Magnetization curves of an Ising model on the stretched triangular lattice, with J₁, J₂, J₃ and J₄

The infinite stretched triangular lattice consists of the integer points (x, y) with x + y even, with metric R² = x² + 5y². Each site has a spin σ = ±1, and H = Σ J σᵢσⱼ, counting each pair once, with couplings labelled by symmetry class.

class | R² | example | pairs per site
1 | 4 | (0,0) to (2,0) | 1
2 | 6 | (0,0) to (1,1) | 2
3 | 14 | (0,0) to (3,1) | 2
4 | 16 | (0,0) to (4,0) | 1

Bound the least energy per site E₀ at each magnetization M from 0 to 1, for (J₁, J₂, J₃, J₄) = (5, −3, 4, 3), (20, 4, 13, 16), (20, 7, 6, 9), (10, 5, 5, 1) and (8, 6, 1, 3).

With spatial averages M = ⟨σ⟩ and C = ⟨σᵢσⱼ⟩, the energy per site is E = J₁C₁ + 2J₂C₂ + 2J₃C₃ + J₄C₄. An inequality that holds in every state of a small cluster can be averaged over all the cluster's symmetry images. That makes it a linear constraint on these moments in any configuration, periodic or not. Below, a, b, c, … are the values on a cluster's sites, in order, and brackets give the classes of their pairs. Coexisting domains of two structures attain the chord between their points (M, E). Kanamori's method proves a chord to be E₀ by writing E minus the chord as a sum of nonnegative terms.

For (5, −3, 4, 3), E = 5C₁ − 6C₂ + 8C₃ + 3C₄. A search of periodic cells suggests these structures, with moments (M, C₁, C₂, C₃, C₄):
I: σ = −1 only where x ≡ 0, 1, 2 mod 6 (6-site cell); (0, −1/3, 1/3, −1, −1/3); E = −38/3
II: σ = −1 only where x ≡ 0, 1, 2 mod 7 (7-site cell); (1/7, −1/7, 3/7, −5/7, −5/7); E = −78/7
III: σ = −1 only where x − y ≡ 0 mod 3 (3-site cell); (1/3, −1/3, 1/3, −1/3, −1/3); E = −22/3
IV: σ = +1 everywhere; (1, 1, 1, 1, 1); E = 10

On the pair a (0,0), b (3,1) [in class 3], L₁ = ⟨(1−a)(1−b)⟩ = 1 − 2M + C₃ ≥ 0.
On the triangle a (0,0), b (4,0), c (1,1) [ac in class 2; bc in 3; ab in 4], ⟨(a+b+c)²⟩ = 3 + 2C₂ + 2C₃ + 2C₄ ≥ 1, as the sum is odd, so L₂ = 1 + C₂ + C₃ + C₄ ≥ 0.
On (0,0), (2,0), (1,1) [ab in 1; ac, bc in 2], (a+b−c)² ≥ 1 gives L₃ = 1 + C₁ − 2C₂ ≥ 0.
On (−2,0), (0,0), (2,0) [ab, bc in 1; ac in 4], (a+b+c)² ≥ 1 gives L₄ = 1 + 2C₁ + C₄ ≥ 0.
Chord I–II is exact, as E − ((32/3)M − 38/3) = (16/3)L₁ + (8/3)L₂ + (13/3)L₃ + (1/3)L₄ ≥ 0.
On (0,0), (4,0) [in class 4], L₅ = ⟨(1−a)(1−b)⟩ = 1 − 2M + C₄ ≥ 0.
Chord II–III is exact, as E − (20M − 14) = 8L₁ + 3L₃ + L₄ + 2L₅ ≥ 0.
On (0,0), (2,0) [in class 1], L₆ = ⟨(1−a)(1−b)⟩ = 1 − 2M + C₁ ≥ 0.
Chord III–IV is exact, as E − (26M − 16) = 8L₁ + 3L₃ + 3L₅ + 2L₆ ≥ 0.

So in a field, with energy E − hM, M = 0 for 0 < h < 32/3, M = 1/7 for 32/3 < h < 20, M = 1/3 for 20 < h < 26 and M = 1 for h > 26. A linear program at fixed M also bounds E₀, starting from the range that the one-site moment leaves each term alone (Fréchet's inequalities). The table gives its bound at the M of I, II and III as larger clusters are admitted, and the worst gap there, relative to the 38/3 by which I beats a random arrangement with the same M, which has E = 0.

M | 0 | 1/7 | 1/3 | gap
each term alone (Fréchet) | −22 | −122/7 | −34/3 | 74%
plus L on ≤ 3 sites | −38/3 | −78/7 | −22/3 | 0

For (20, 4, 13, 16), E = 20C₁ + 8C₂ + 26C₃ + 16C₄. The candidates are:
I: M = 0, E = −106/3
II: M = 1/7, E = −206/7
III: M = 1/3, E = −18
V: σ = −1 only where x ≡ 0 mod 5 (5-site cell); (3/5, 1/5, 1/5, 1/5, 1/5); E = 14
IV: M = 1, E = 70

On a (0,0), b (2,0), c (−1,1), d (3,1) [ab in 1; ac, bd in 2; ad, bc in 3; cd in 4], ⟨(a+b+c+d−1)²⟩ = 5 − 8M + 2C₁ + 4C₂ + 4C₃ + 2C₄ ≥ 1, so L₇ = 2 − 4M + C₁ + 2C₂ + 2C₃ + C₄ ≥ 0.
Chord I–II is exact, as E − ((124/3)M − 106/3) = (16/3)L₂ + 9L₃ + (1/3)L₄ + (31/3)L₇ ≥ 0.
Chord II–III is exact, as E − (60M − 38) = 2L₁ + 8L₃ + 4L₅ + 12L₇ ≥ 0.
On a (−2,0), b (0,0), c (2,0), d (−1,1), e (1,1) [ab, bc, de in 1; ad, bd, be, ce in 2; ae, cd in 3; ac in 4], ⟨(a+b+c+d+e−2)²⟩ = 9 − 20M + 6C₁ + 8C₂ + 4C₃ + 2C₄ ≥ 1, so L₈ = 4 − 10M + 3C₁ + 4C₂ + 2C₃ + C₄ ≥ 0.
Chord III–V is exact, as E − (120M − 58) = 22L₁ + 14L₅ + 14L₆ + 2L₈ ≥ 0.
On (0,0), (1,1) [in class 2], L₉ = ⟨(1−a)(1−b)⟩ = 1 − 2M + C₂ ≥ 0.
Chord V–IV is exact, as E − (140M − 70) = 26L₁ + 16L₅ + 20L₆ + 8L₉ ≥ 0.
So M = 0 for 0 < h < 124/3, M = 1/7 for 124/3 < h < 60, M = 1/3 for 60 < h < 120, M = 3/5 for 120 < h < 140 and M = 1 for h > 140. At M = 0 the linear program's bound, with Fréchet's inequalities always kept, drops from −106/3 to −38 without L₂, −36 without L₄ and −326/9 without L₇. No other single L matters there.

For (20, 7, 6, 9), E = 20C₁ + 14C₂ + 12C₃ + 9C₄. The candidates are:
I: M = 0, E = −17
VI: σ = −1 only where x ≡ 0, 1 mod 5 (5-site cell); (1/5, −3/5, 1/5, −3/5, 1/5); E = −73/5
III: M = 1/3, E = −9
V: M = 3/5, E = 11
IV: M = 1, E = 55

On the sites of L₈, ⟨(a+b+c+d+e)²⟩ = 5 + 6C₁ + 8C₂ + 4C₃ + 2C₄ ≥ 1, so L₁₀ = 2 + 3C₁ + 4C₂ + 2C₃ + C₄ ≥ 0.
Chord I–VI is exact, as E − (12M − 17) = 2L₃ + 3L₄ + 3L₇ + 3L₁₀ ≥ 0.
Chord VI–III is exact, as E − (42M − 23) = 3L₄ + 6L₆ + 5L₇ + L₈ ≥ 0.
Chord III–V is exact, as E − (75M − 34) = 5L₁ + (11/2)L₅ + (19/2)L₆ + (7/2)L₈ ≥ 0.
Chord V–IV is exact, as E − (110M − 55) = 12L₁ + 9L₅ + 20L₆ + 14L₉ ≥ 0.
So M = 0 for 0 < h < 12, M = 1/5 for 12 < h < 42, M = 1/3 for 42 < h < 75, M = 3/5 for 75 < h < 110 and M = 1 for h > 110. At M = 0 the linear program's bound drops from −17 to −37/2 without L₄ and −23 without L₁₀. No other single L matters there.

For (10, 5, 5, 1), E = 10C₁ + 10C₂ + 10C₃ + C₄. The candidates are:
I: M = 0, E = −31/3
VI: M = 1/5, E = −49/5
VII: σ = −1 only at (0,0), with periods (4,0), (2,2) (4-site cell); (1/2, 0, 0, 0, 1); E = 1
V: M = 3/5, E = 31/5
IV: M = 1, E = 31

On the sites of L₂, (b+c−a)² ≥ 1 gives L₁₁ = 1 − C₂ + C₃ − C₄ ≥ 0.
Chord I–VI is exact, as E − ((8/3)M − 31/3) = (1/3)L₃ + (2/3)L₇ + 3L₁₀ + (8/3)L₁₁ ≥ 0.
Chord VI–VII is exact, as E − (36M − 17) = 2L₁ + L₆ + 3L₈ + 2L₁₁ ≥ 0.
Chord VII–V is exact, as E − (52M − 25) = 8L₁ + 7L₆ + L₈ + 6L₉ ≥ 0.
Chord V–IV is exact, as E − (62M − 31) = 10L₁ + L₅ + 10L₆ + 10L₉ ≥ 0.
So M = 0 for 0 < h < 8/3, M = 1/5 for 8/3 < h < 36, M = 1/2 for 36 < h < 52, M = 3/5 for 52 < h < 62 and M = 1 for h > 62. At M = 1/5 the linear program's bound drops from −49/5 to −11 without L₁₁. No other single L matters there.

For (8, 6, 1, 3), E = 8C₁ + 12C₂ + 2C₃ + 3C₄. The candidates are:
VIII: σ = −1 only where 3x − y ≡ 0, 2 mod 8 (4-site cell); (0, 0, −1/2, 1/2, −1); E = −8
IX: σ = −1 only where x ≡ 0, 2 mod 5 (5-site cell); (1/5, 1/5, −3/5, 1/5, −3/5); E = −7
X: σ = −1 only where x ≡ 0 mod 3 (3-site cell); (1/3, −1/3, −1/3, 1, −1/3); E = −17/3
V: M = 3/5, E = 5
IV: M = 1, E = 25

On the sites of L₃, (a+b+c)² ≥ 1 gives L₁₂ = 1 + C₁ + 2C₂ ≥ 0.
On a (−2,0), b (0,0), c (2,0), d (4,0), e (−1,1), f (3,1), add these lines, whose means follow the arrows:
  −(e + f) − 2(a + b + c + d) → −10M
  2(ab + bc + cd) → 6C₁
  2(ae + df) + be + cf → 6C₂
  bf + ce → 2C₃
  2(ac + bd) + ef → 5C₄
Over 2⁶ states the least sum is −7, so L₁₃ = 7 − 10M + 6C₁ + 6C₂ + 2C₃ + 5C₄ ≥ 0.
Chord VIII–IX is exact, as E − (5M − 8) = (1/2)L₁₀ + (7/2)L₁₂ + (1/2)L₁₃ ≥ 0.
Chord IX–X is exact, as E − (10M − 9) = (1/2)L₈ + (7/2)L₁₂ + (1/2)L₁₃ ≥ 0.
Chord X–V is exact, as E − (40M − 19) = 2L₅ + 5L₆ + L₈ + 8L₉ ≥ 0.
Chord V–IV is exact, as E − (50M − 25) = 2L₁ + 3L₅ + 8L₆ + 12L₉ ≥ 0.
So M = 0 for 0 < h < 5, M = 1/5 for 5 < h < 10, M = 1/3 for 10 < h < 40, M = 3/5 for 40 < h < 50 and M = 1 for h > 50. At M = 1/3 the linear program's bound drops from −17/3 to −19/3 without L₈. No other single L matters there.

The searches whose results were kept took 0.2 s, with candidate clusters and inequalities already listed.